Testing a trial state with one node for a quartic double well

(a) A particle on the line has H = −d²/dx² + V with V = x⁴/4 − x³/4 − x²/2 (ħ²/2m = 1). E₀ < E₁ < … are its levels. The state ψ = (x − 1/3)φ with φ = e^(−(x − 1)²/2) has as many nodes as the eigenfunction of E₁, and mean energy C. Prove or refute the claim E₁ ≤ C.
(b) As in (a), with V = x⁴ − x³/4 − x²/2, ψ = (1/5 + x)φ and φ = e^(−x²/2).

Bounds are rounded outwards (lower ones down, upper ones up), and C is rounded towards E₁. Gaps and percentages come from the rounded numbers as printed.

(a) The variational principle covers the trial state only if it is orthogonal to the exact lowest state. Here ψ′/φ = −x² + 4x/3 + 2/3. Averaging over the normalized φ², x is Gaussian with mean 1 and variance 1/2, so ⟨x⟩ = 1, ⟨x²⟩ = 3/2, ⟨x³⟩ = 5/2, ⟨x⁴⟩ = 19/4, ⟨x⁵⟩ = 39/4 and ⟨x⁶⟩ = 173/8. Then
  norm = ⟨x² − 2x/3 + 1/9⟩ = 3/2 − 2/3 + 1/9 = 17/18
  kinetic = ⟨x⁴ − 8x³/3 + 4x²/9 + 16x/9 + 4/9⟩ = 19/4 − 20/3 + 2/3 + 16/9 + 4/9 = 35/36
  potential = ⟨x⁶/4 − 5x⁵/12 − 11x⁴/36 + 11x³/36 − x²/18⟩ = 173/32 − 65/16 − 209/144 + 55/72 − 1/12 = 55/96
so C = (35/36 + 55/96)/(17/18) = 445/272 > 1.63.

The harmonic potential V₀ = 9x²/16 − 9x/16 has levels eₙ = (3/4)(2n + 1) − 9/64. Since
  V − V₀ + 19/15 = x⁴/4 − x³/4 − 17x²/16 + 9x/16 + 19/15 = (1/4)(x² − x/2 − 9/4)² + 1/960 ≥ 0
min–max gives E₁ ≥ 135/64 − 19/15 = 809/960.

A second Ritz value is always an upper bound. Take φ = e^(−(x − 1/3)²/2) and the orthogonal χ = (x − 1/3)φ. Matrix elements are taken as (g, Hh) = ∫(g′h′ + Vgh). Averaging over the normalized φ², x is Gaussian with mean 1/3 and variance 1/2, so ⟨x⟩ = 1/3, ⟨x²⟩ = 11/18, ⟨x³⟩ = 29/54, ⟨x⁴⟩ = 355/324, ⟨x⁵⟩ = 1399/972 and ⟨x⁶⟩ = 18773/5832. Then
  (φ, Hφ) = ⟨x⁴/4 − x³/4 + x²/2 − 2x/3 + 1/9⟩ = 355/1296 − 29/216 + 11/36 − 2/9 + 1/9 = 433/1296
  (φ, Hχ) = ⟨x⁵/4 − x⁴/3 + 7x³/12 − 5x²/6 − 2x/3 + 8/27⟩ = 1399/3888 − 355/972 + 203/648 − 55/108 − 2/9 + 8/27 = −55/432
  (χ, Hχ) = ⟨x⁶/4 − 5x⁵/12 + 25x⁴/36 − 37x³/36 − 25x²/18 + 32x/27 + 64/81⟩ = 18773/23328 − 6995/11664 + 8875/11664 − 1073/1944 − 275/324 + 32/81 + 64/81 = 1945/2592
  ‖χ‖² = ⟨x² − 2x/3 + 1/9⟩ = 11/18 − 2/9 + 1/9 = 1/2
The Ritz values solve (E − 433/1296)(E − 1945/1296) = 3025/93312, so E₀ ≤ 1189/1296 − √((7/12)² + 3025/93312) < 0.31 and E₁ ≤ 1189/1296 + √((7/12)² + 3025/93312) < 1.53. That is less than C, so the claim is true here.

So 0.84 ≤ E₁ ≤ 1.53, a gap of 55% of the spacing E₁ − E₀ (1.25). Numerically (uncertified) E₁ ≈ 1.430. On the same scale the lower bound misses it by 47%, and the upper by 8.0%.

(b) Here ψ′/φ = −x² − x/5 + 1. Averaging over the normalized φ², x is Gaussian with mean 0 and variance 1/2, so ⟨x⟩ = 0, ⟨x²⟩ = 1/2, ⟨x³⟩ = 0, ⟨x⁴⟩ = 3/4, ⟨x⁵⟩ = 0 and ⟨x⁶⟩ = 15/8. Then
  norm = ⟨x² + 2x/5 + 1/25⟩ = 1/2 + 1/25 = 27/50
  kinetic = ⟨x⁴ + 2x³/5 − 49x²/25 − 2x/5 + 1⟩ = 3/4 − 49/50 + 1 = 77/100
  potential = ⟨x⁶ + 3x⁵/20 − 14x⁴/25 − 21x³/100 − x²/50⟩ = 15/8 − 21/50 − 1/100 = 289/200
so C = (77/100 + 289/200)/(27/50) = 443/108 > 4.10.

Let ξ = P exp(−∫W dx) have one node. States that vanish at ξ's node form a subspace of codimension one, on which Barta's argument works on each side, so E₁ ≥ inf U with U = Hξ/ξ = V + W′ − W² + (2WP′ − P″)/P. W is chosen to cancel the pole, and primes mean d/dx. Take P = x − 1/12 and W = 4x/3 − 1/9. Then
  2WP′ − P″ = 8x/3 − 2/9 = (8/3)(x − 1/12)
  V + W′ − W² = x⁴ − x³/4 − 41x²/18 + 8x/27 + 107/81
  U = x⁴ − x³/4 − 41x²/18 + 8x/27 + 323/81
  U − 21/8 = x⁴ − x³/4 − 41x²/18 + 8x/27 + 883/648 = (x² − x/8 − 7/6)² + (1/288)(x + 2/3)² + 7x²/192 ≥ 0
so E₁ ≥ 21/8 > 2.62.

Take φ = e^(−5x²/6) and the orthogonal χ = xφ. Averaging over the normalized φ², x is Gaussian with mean 0 and variance 3/10, so ⟨x⟩ = 0, ⟨x²⟩ = 3/10, ⟨x³⟩ = 0, ⟨x⁴⟩ = 27/100, ⟨x⁵⟩ = 0 and ⟨x⁶⟩ = 81/200. Then
  (φ, Hφ) = ⟨x⁴ − x³/4 + 41x²/18⟩ = 27/100 + 41/60 = 143/150
  (φ, Hχ) = ⟨x⁵ − x⁴/4 + 41x³/18 − 5x/3⟩ = −27/400
  (χ, Hχ) = ⟨x⁶ − x⁵/4 + 41x⁴/18 − 10x²/3 + 1⟩ = 81/200 + 123/200 − 1 + 1 = 51/50
  ‖χ‖² = ⟨x²⟩ = 3/10
The Ritz values solve (E − 143/150)(E − 17/5) = 243/16000, so E₀ ≤ 653/300 − √((367/300)² + 243/16000) < 0.95 and E₁ ≤ 653/300 + √((367/300)² + 243/16000) < 3.41. That is less than C, so the claim is true here.

So 2.62 ≤ E₁ ≤ 3.41, a gap of 32% of the spacing E₁ − E₀ (2.45). Numerically (uncertified) E₁ ≈ 3.309. On the same scale the lower bound misses it by 28%, and the upper by 4.1%.